Charge transfer with four strictly correlated electrons on 8 sites of a square lattice

A finite lattice model has four electrons, at most two per site. The sites are A (0,0), B (0,1), C (1,1), D (2,1), E (0,2), F (1,2), G (2,2), H (1,3):

  A
  B C D
  E F G
    H

The screened pair energy 200 exp(−r/5)/r is rounded to w = 164, 107, 67, 57, 40, 34 at squared distances r² = 1, 2, 4, 5, 8, 10. A pair on one site has w = 490. For 0 ≤ x ≤ 1 the mean occupations are ρ = A x, B 0.5, C 1, D 0.4, E 0.5, F 1 − x, G 0.4, H 0.2. A plan is a mixture of configurations (lists of occupied sites) with these means, and V(x) is the least mean repulsion of any plan.

The pair energies are
    A   B   C   D   E   F   G   H
A 490 164 107  57  67  57  40  34
B     490 164  67 164 107  57  57
C         490 164 107 164 107  67
D             490  57 107 164  57
E                 490 164  67 107
F                     490 164 164
G                         490 107
H                             490

Lower bounds. For a potential u on the sites, let c be the least of repulsion minus summed u over the 266 configurations. Averaging over a plan gives V(x) ≥ c + Σ u_i ρ_i(x), a line of slope u_A − u_F. Each u below is optimal at the stated x, and a configuration that attains c is in brackets.
1. At x = 0, u = (0, 130, 261, 97, 140, 278, 107, 67) has c = 666 − 679 = −13 (ACEF) and Σuρ = 769 − 278x, so V ≥ 756 − 278x.
2. At x = 1, u = (127, 291, 314, 110, 147, 170, 46, 0) has c = 763 − 902 = −139 (ABCF) and Σuρ = 765.4 − 43x, so V ≥ 626.4 − 43x.
3. Lines 1 and 2 cross at x ≈ 0.55, where u = (40, 170, 254, 50, 73, 197, 26, 0) has c = 763 − 661 = 102 (ABCF) and Σuρ = 602.9 − 157x, so V ≥ 704.9 − 157x.
4. Lines 1 and 3 cross at x ≈ 0.42, where u = (0, 130, 261, 97, 120, 251, 80, 47) has c = 666 − 632 = 34 (ACEF) and Σuρ = 717.2 − 251x, so V ≥ 751.2 − 251x.
5. Lines 2 and 3 cross at x ≈ 0.69, where u = (80, 197, 294, 90, 100, 197, 26, 0) has c = 763 − 768 = −5 (ABCF) and Σuρ = 685.9 − 117x, so V ≥ 680.9 − 117x.
6. Lines 1 and 4 cross at x ≈ 0.18, where u = (0, 130, 261, 97, 120, 258, 87, 47) has c = 666 − 639 = 27 (ACEF) and Σuρ = 727 − 258x, so V ≥ 754 − 258x.
7. Lines 3 and 4 cross at x ≈ 0.49, where u = (0, 130, 254, 90, 113, 237, 66, 40) has c = 666 − 604 = 62 (ACEF) and Σuρ = 682.9 − 237x, so V ≥ 744.9 − 237x.
8. Lines 2 and 5 cross at x ≈ 0.74, where u = (127, 271, 341, 137, 127, 197, 73, 0) has c = 763 − 936 = −173 (ABCF) and Σuρ = 821 − 70x, so V ≥ 648 − 70x.

Upper bounds. At both ends, and wherever the highest line changes, a plan attains it:
x = 0: 0.4 CDEF + 0.3 BCFG + 0.2 BCFH + 0.1 CEFG costs 0.4·763 + 0.3·763 + 0.2·723 + 0.1·773 = 756.
Lines 1 and 6, x = 2/20 = 0.1: 0.4 CDEF + 0.3 BCFG + 0.2 BCFH + 0.1 ACEG costs 0.4·763 + 0.3·763 + 0.2·723 + 0.1·495 = 728.2.
Lines 6 and 4, x = 2.8/7 = 0.4: 0.4 ACEG + 0.3 BCDF + 0.2 BCFH + 0.1 CDEF costs 0.4·495 + 0.3·773 + 0.2·723 + 0.1·763 = 650.8.
Lines 4 and 7, x = 6.3/14 = 0.45: 0.4 ACEG + 0.35 BCDF + 0.15 BCFH + 0.05 ACEF + 0.05 CDEH costs 0.4·495 + 0.35·773 + 0.15·723 + 0.05·666 + 0.05·559 = 638.25.
Lines 7 and 3, x = 40/80 = 0.5: 0.4 ACEG + 0.3 BCDF + 0.1 ACEF + 0.1 BCDH + 0.1 BCFH costs 0.4·495 + 0.3·773 + 0.1·666 + 0.1·576 + 0.1·723 = 626.4.
Lines 3 and 5, x = 24/40 = 0.6: 0.4 ACEG + 0.2 BCDF + 0.2 BCDH + 0.1 ABCF + 0.1 ACEF costs 0.4·495 + 0.2·773 + 0.2·576 + 0.1·763 + 0.1·666 = 610.7.
Lines 5 and 8, x = 32.9/47 = 0.7: 0.4 ACEG + 0.2 ABCF + 0.2 BCDH + 0.1 ACDE + 0.1 BCDF costs 0.4·495 + 0.2·763 + 0.2·576 + 0.1·559 + 0.1·773 = 599.
Lines 8 and 2, x = 21.6/27 = 0.8: 0.3 ACEG + 0.2 ABCF + 0.2 ACDE + 0.2 BCDH + 0.1 ABCG costs 0.3·495 + 0.2·763 + 0.2·559 + 0.2·576 + 0.1·639 = 592.
x = 1: 0.4 ACDE + 0.3 ABCG + 0.2 ABCH + 0.1 ACEG costs 0.4·559 + 0.3·639 + 0.2·593 + 0.1·495 = 583.4.
Mixing neighbouring plans attains it in between, so V is exact throughout. Its greatest sag below its end-to-end chord is 43.3, and relative to that the largest gap was 36% with 2 lines, 15% with 3, 8.2% with 4 and 4.0% with 5 to 7.

At a kink two potentials are optimal, so their difference stops a combination of counts n from fluctuating:
x | slope | in every optimal plan
0.1 | −278 → −258 | n(ABCD) = 2
0.4 | −258 → −251 | n(FG) = 1
0.45 | −251 → −237 | n(AB) − n(FG) = 0
0.5 | −237 → −157 | 2n(AB) + n(C) = 3
0.6 | −157 → −117 | 40n(ACD) + 27n(BE) = 107
0.7 | −117 → −70 | 27n(B) − 20n(E) − 47n(FH) = −20, and also n(EFH) = 1
0.8 | −70 → −43 | 47n(BE) + 27n(AH) = 74
For any bias b between −237 and −157, V(x) − bx is least at x = 0.5.